Coupled CH₃ and CD₃ tops in 2-methylbutanenitrile

In 2-methylbutanenitrile (SMILES CCC(C)C#N), with the dihedral C(also bonded to N)–C–C–C near 60°, top 1 is a CH₃ on C and top 2 a CD₃ on C, with top 1 nearer to the N atom. Let φᵢ be top i's angle from the potential's minimum, right-handed about the bond that points out to it. With pᵢ = −i∂/∂φᵢ, yᵢ = 1 − cos 3φᵢ and sᵢ = sin 3φᵢ, the model on the torus is, in cm⁻¹,

H = 5.37p₁² + 2.76p₂² − 0.22p₁p₂ + 579y₁ + 543y₂ + 2y₁y₂ − 13s₁s₂.

The potential was fitted to MP2/def2-TZVP energies of relaxed structures (rms error 3 cm⁻¹), and the kinetic terms come from the moments of inertia; the rounded numbers define H. Each pᵢ is conserved modulo 3. Let E(σ₁,σ₂) be the lowest level with pᵢ ≡ σᵢ, and bound E(0,0), E(1,0), E(0,1), E(1,1) and E(1,−1) well enough to order them. All claims are about this model, not about experiment.

Bounds, including derived ones and the separated tops' levels, are rounded outwards (lower ones down, upper ones up), unless marked ≈. The percentage comes from the printed numbers.

First separate the tops, using −0.22p₁p₂ ≥ −0.11(p₁² + p₂²), 2y₁y₂ ≥ 0 and −13s₁s₂ ≥ −6.5(s₁² + s₂²). Then H ≥ h₁ + h₂, with h₁ = 5.26p₁² + 579y₁ − 6.5s₁² and h₂ = 2.65p₂² + 543y₂ − 6.5s₂². Plane waves with a bounded tail give their two lowest levels from below: h₁ has 112.898 and 332.622 for σ = 0, and 112.898 and 332.621 for σ = ±1; h₂ has 78.085 and 231.294 for σ = 0, and 78.085 and 231.294 for σ = ±1. The sum of the two tops' lowest levels bounds a sector's lowest level. The smaller sum with one top excited, β, bounds its next level.

In every sector the separable bound is 190.983, and β = 344.192.

Against the upper bound E(0,0) ≤ 195.734051 found below, this is 4.75 too low (2.4% of E(0,0), in 400 ms), whereas the product state closest to the last Ritz vector below gives E(0,0) ≤ 195.7354, 0.0013 higher. Switching on one coupling at a time (uncertified), −0.22p₁p₂ moves the level by −0.019 and leaves a slack of 2.7; 2y₁y₂ moves the level by 0.015 and leaves a slack of under 0.02; −13s₁s₂ moves the level by −0.010 and leaves a slack of 2.0.

In waves with pᵢ = σᵢ + 3kᵢ, the diagonal is the kinetic energy plus 1124, and the elements for a step in (p₁, p₂) are −290.5 for ±(3, 0), −272.5 for ±(0, 3), 3.75 for ±(3, 3) and −2.75 for ±(3, −3). Keep |kᵢ| ≤ M. The Ritz vector's mean and variance, evaluated exactly, go into Temple's inequality with β. In the table it first beats the separable bound at M = 4, where it is 196.069 − 340.10/(344.192 − 196.069) ≈ 193.77 for E(0,0). Differences between sectors are taken before the levels' bounds are rounded.

M | E(0,0) | E(1,0) − E(0,0) | E(0,1) − E(0,0) | E(1,1) − E(1,−1) | time
1 | no bound | no bound | no bound | no bound | –
2 | [77, 227] | [−156, 152] | [−152, 151] | [−162, 162] | 20 ms
3 | [178, 200] | [−24, 22] | [−23, 23] | [−26, 26] | 40 ms
4 | [193.7, 196.1] | [−2.6, 2.4] | [−2.7, 2.4] | [−3.1, 3.1] | 50 ms
5 | [195.59, 195.76] | [−0.17, 0.16] | [−0.21, 0.17] | [−0.23, 0.23] | 80 ms
6 | [195.7281, 195.7347] | [−0.007, 0.007] | [−0.010, 0.007] | [−0.011, 0.011] | 100 ms
7 | [195.73388, 195.73407] | [−0.00018, 0.00019] | [−0.00032, 0.00019] | [−0.00033, 0.00033] | 200 ms
8 | [195.734047, 195.734051] | [0.42×10⁻⁵, 1.07×10⁻⁵] | [−6.5×10⁻⁶, 3.5×10⁻⁶] | [−7×10⁻⁶, 7×10⁻⁶] | 200 ms
9 | [195.734050, 195.734051] | [7.423×10⁻⁶, 7.502×10⁻⁶] | [−9×10⁻⁸, 5×10⁻⁸] | [−10×10⁻⁸, 10×10⁻⁸] | 300 ms
10 | [195.734050, 195.734051] | [7.4622×10⁻⁶, 7.4630×10⁻⁶] | [5.4×10⁻⁹, 6.7×10⁻⁹] | [−9×10⁻¹⁰, 9×10⁻¹⁰] | 400 ms
11 | [195.734050, 195.734051] | [7.4625×10⁻⁶, 7.4626×10⁻⁶] | [6.3048×10⁻⁹, 6.3131×10⁻⁹] | [−7×10⁻¹², 7×10⁻¹²] | 500 ms
12 | [195.734050, 195.734051] | [7.4625×10⁻⁶, 7.4626×10⁻⁶] | [6.3107×10⁻⁹, 6.3109×10⁻⁹] | [−3.2×10⁻¹⁴, 3.1×10⁻¹⁴] | 700 ms
13 | [195.734050, 195.734051] | [7.4625×10⁻⁶, 7.4626×10⁻⁶] | [6.3108×10⁻⁹, 6.3109×10⁻⁹] | [−6.3×10⁻¹⁶, −3.9×10⁻¹⁶] | 800 ms

The sign of E(1,0) − E(0,0) is fixed at M = 8, the sign of E(0,1) − E(0,0) is fixed at M = 10 and the sign of E(1,1) − E(1,−1) is fixed at M = 13. The last row's bounds also put E(1,0) − E(0,1) in [7.4562×10⁻⁶, 7.4563×10⁻⁶] and E(1,1) − E(1,0) in [6.3108×10⁻⁹, 6.3109×10⁻⁹], so the order in 2-methylbutanenitrile is E(0,0) < E(0,1) < E(1,0) < E(1,1) < E(1,−1). The splitting E(1,0) − E(0,0) is 223.72 to 223.73 kHz. For independent tops the splittings would add; here the mean of E(1,±1) departs from that by an amount in [−2.5×10⁻¹⁶, 0.6×10⁻¹⁶]. Alone, and uncertified, −0.22p₁p₂ would make E(1,1) − E(1,−1) equal to −5.3×10⁻¹⁶, and −13s₁s₂ to 6.6×10⁻²⁰.

Gaps and ratios use the printed bounds unless stated. Intermediate decimals and uncertified values are each rounded from full precision. The conclusions use the row M = 13.